Lowest subband of a wire with a stepped section with 500 meV barriers

In this cross-section the outer rectangles reach to infinity. The inner columns are 8, 8 and 4 nm wide, and the inner rows, from the top, 5, 8 and 4 nm high.

  1    2    3    4    5
  6   [7]  [8]   9   10
 11  [12]  13   14   15
 16  [17] [18] [19]  20
 21   22   23   24   25

Brackets mark the well material, with V = 0 and effective mass m = 0.04. Elsewhere V = 500 meV and m = 0.08. Bound the lowest level E of −∇·c∇ + V in the plane, where c = (38.1/m) meV·nm². Where is the coarse lower bound's slack?

Bounds are rounded outwards (lower ones down, upper ones up). Gaps come from the printed bounds.

In meV and nm, c = 952.5 in the well and 476.3 outside. Motion along any one column or row costs at least that line's one-dimensional lowest level ε.

line | well widths | ε ≥
column 1, 6, 11, 16, 21 | no well | 500
column 2, 7, 12, 17, 22 | 17 nm | 21.5
column 3, 8, 13, 18, 23 | 5 nm and 4 nm | 121.8
column 4, 9, 14, 19, 24 | 4 nm | 156
column 5, 10, 15, 20, 25 | no well | 500
row 1, 2, 3, 4, 5 | no well | 500
row 6, 7, 8, 9, 10 | 16 nm | 23.8
row 11, 12, 13, 14, 15 | 8 nm | 67.1
row 16, 17, 18, 19, 20 | 20 nm | 16.4
row 21, 22, 23, 24, 25 | no well | 500

With ε as the potential along the other axis, and the smaller c throughout, the adiabatic bound is E ≥ 57.9 by columns and 63.6 by rows. Hard walls around an 8×17 nm rectangle give E ≤ 952.5×353π²/18496 ≤ 179.5, already a bound state.

Hersch's method gives each shared border its own number p, and adds p∫ψ² over that border to the energy on one side and −p∫ψ² on the other, which changes nothing in total. Each rectangle then separates into intervals with these Robin coefficients at their ends (c∂ψ/∂n + pψ = 0), and E is at least the lowest rectangle's level. The table gives each interval's two coefficients and its ground state, with rounded constants and coordinates measured within the rectangle, and adds up the exact levels, each rounded down.

rectangle | x ends: ground state | y ends: ground state | level ≥
1 | (open, −305): exp(0.640x) | (−325, open): exp(−0.682y) | 500 − 195.4 − 221.8 = 82.8
2 | (305, 45): sin(0.210x + 0.32) | (−455, open): exp(−0.955y) | 500 + 20.9 − 434.7 = 86.2
3 | (−45, 315): sin(0.0575(8−x) + 0.087) | (−445, open): exp(−0.934y) | 500 + 1.5 − 415.9 = 85.6
4 | (−315, 440): sinh(0.660(4−x) + 0.90) | (−315, open): exp(−0.661y) | 500 − 207.7 − 208.4 = 83.9
5 | (−440, open): exp(−0.924x) | (−65, open): exp(−0.136y) | 500 − 406.6 − 8.9 = 84.5
6 | (open, −450): exp(0.945x) | (−45, 325): sin(0.162(5−y) + 0.23) | 500 − 425.2 + 12.4 = 87.2
7 | (450, 145): sin(0.218x + 0.43) | (−45, 455): sin(0.190(5−y) + 0.38) | 45.4 + 34.2 = 79.6
8 | (−145, 490): sinh(0.132(8−x) + 0.26) | (215, 445): cos(0.318y − 0.62) | −16.6 + 96.3 = 79.7
9 | (−490, 460): cosh(1.03(4−x) + 1.7) | (500, 315): sin(0.434y + 0.39) | 500 − 504.2 + 89.6 = 85.4
10 | (−460, open): exp(−0.966x) | (70, 65): cos(0.225y − 0.58) | 500 − 444.4 + 24.0 = 79.6
11 | (open, −450): exp(0.945x) | (70, 45): cos(0.160y − 0.74) | 500 − 425.2 + 12.1 = 86.9
12 | (450, 385): sin(0.259x + 0.50) | (100, 45): cos(0.129y − 0.68) | 63.8 + 15.8 = 79.6
13 | (−385, −270): cosh(0.808(8−x) − 0.87) | (−210, −215): cosh(0.468y − 1.8) | 500 − 311.3 − 104.5 = 84.2
14 | (270, 400): sin(0.480(4−x) + 0.52) | (−500, −500): cosh(1.05y − 4.2) | 500 + 109.7 − 525.5 = 84.2
15 | (−400, open): exp(−0.840x) | (−190, −70): cosh(0.402(8−y) − 0.38) | 500 − 336.0 − 76.9 = 87.1
16 | (open, −450): exp(0.945x) | (325, −70): sin(0.139y + 0.20) | 500 − 425.2 + 9.2 = 84.0
17 | (450, 210): sin(0.234x + 0.46) | (460, −100): sin(0.170y + 0.34) | 51.9 + 27.4 = 79.3
18 | (−210, 305): sinh(0.218(8−x) + 0.83) | (440, 210): cos(0.363y − 0.91) | −45.3 + 125.3 = 80.0
19 | (−305, 490): sinh(0.307(4−x) + 0.69) | (415, 500): cos(0.423y − 0.80) | −89.6 + 170.5 = 80.9
20 | (−490, open): exp(−1.03x) | (295, 190): cos(0.429y − 0.97) | 500 − 504.2 + 87.5 = 83.3
21 | (open, −305): exp(0.640x) | (open, −325): exp(0.682y) | 500 − 195.4 − 221.8 = 82.8
22 | (305, 70): sin(0.226x + 0.34) | (open, −460): exp(0.966y) | 500 + 24.3 − 444.4 = 79.9
23 | (−70, 165): sinh(0.132(8−x) + 0.40) | (open, −440): exp(0.924y) | 500 − 8.3 − 406.6 = 85.1
24 | (−165, 335): sinh(0.329(4−x) + 0.51) | (open, −415): exp(0.871y) | 500 − 51.5 − 361.7 = 86.8
25 | (−335, open): exp(−0.703x) | (open, −295): exp(0.619y) | 500 − 235.7 − 182.8 = 81.5

Hence E ≥ 79.3, set by rectangle 17. Subdividing tightens this. Each row below uses the optimal p on its grid for the lower bound, and Rayleigh–Ritz with piecewise biquadratic functions for the upper one. Those end in exponential tails.

parts per inner side | per open side | numbers p | lower | upper | gap/upper | time
1 | 1 | 40 | 79.94 | 84.94 | 5.9% | 10 ms
2 | 2 | 180 | 80.68 | 82.90 | 2.7% | 40 ms
4 | 4 | 760 | 81.57 | 82.10 | 0.65% | 0.1 s
8 | 8 | 3120 | 81.85 | 81.98 | 0.16% | 0.6 s
16 | 17 | 13284 | 81.929 | 81.961 | 0.039% | 3.0 s

Against 81.961, the adiabatic 63.6 is 22% too low, Hersch's 79.3 is 3.2% too low, and the hard-wall value is 2.19 times as high.

With undivided rectangles, the best p makes all 25 levels equal, and their Lagrange multipliers act as probabilities. On the best trial state the 25 inequalities have a total slack of 81.961 − 79.94 ≈ 2.0. The shares, uncertified, are:

rectangle | multiplier | trial probability | slack
12 | 56.1% | 57.4% | 7.5%
7 | 20.3% | 20.7% | 14.2%
17 | 10.6% | 11.1% | 4.9%
8 | 6.2% | 4.2% | 13.2%
13 | 1.8% | 2.0% | 52.2%
18 | 2.0% | 1.6% | 6.6%
11 | 1.2% | 1.2% | <0.1%
2 | 0.5% | 0.5% | 0.3%
the other 17 together | 1.3% | 1.3% | 1.1%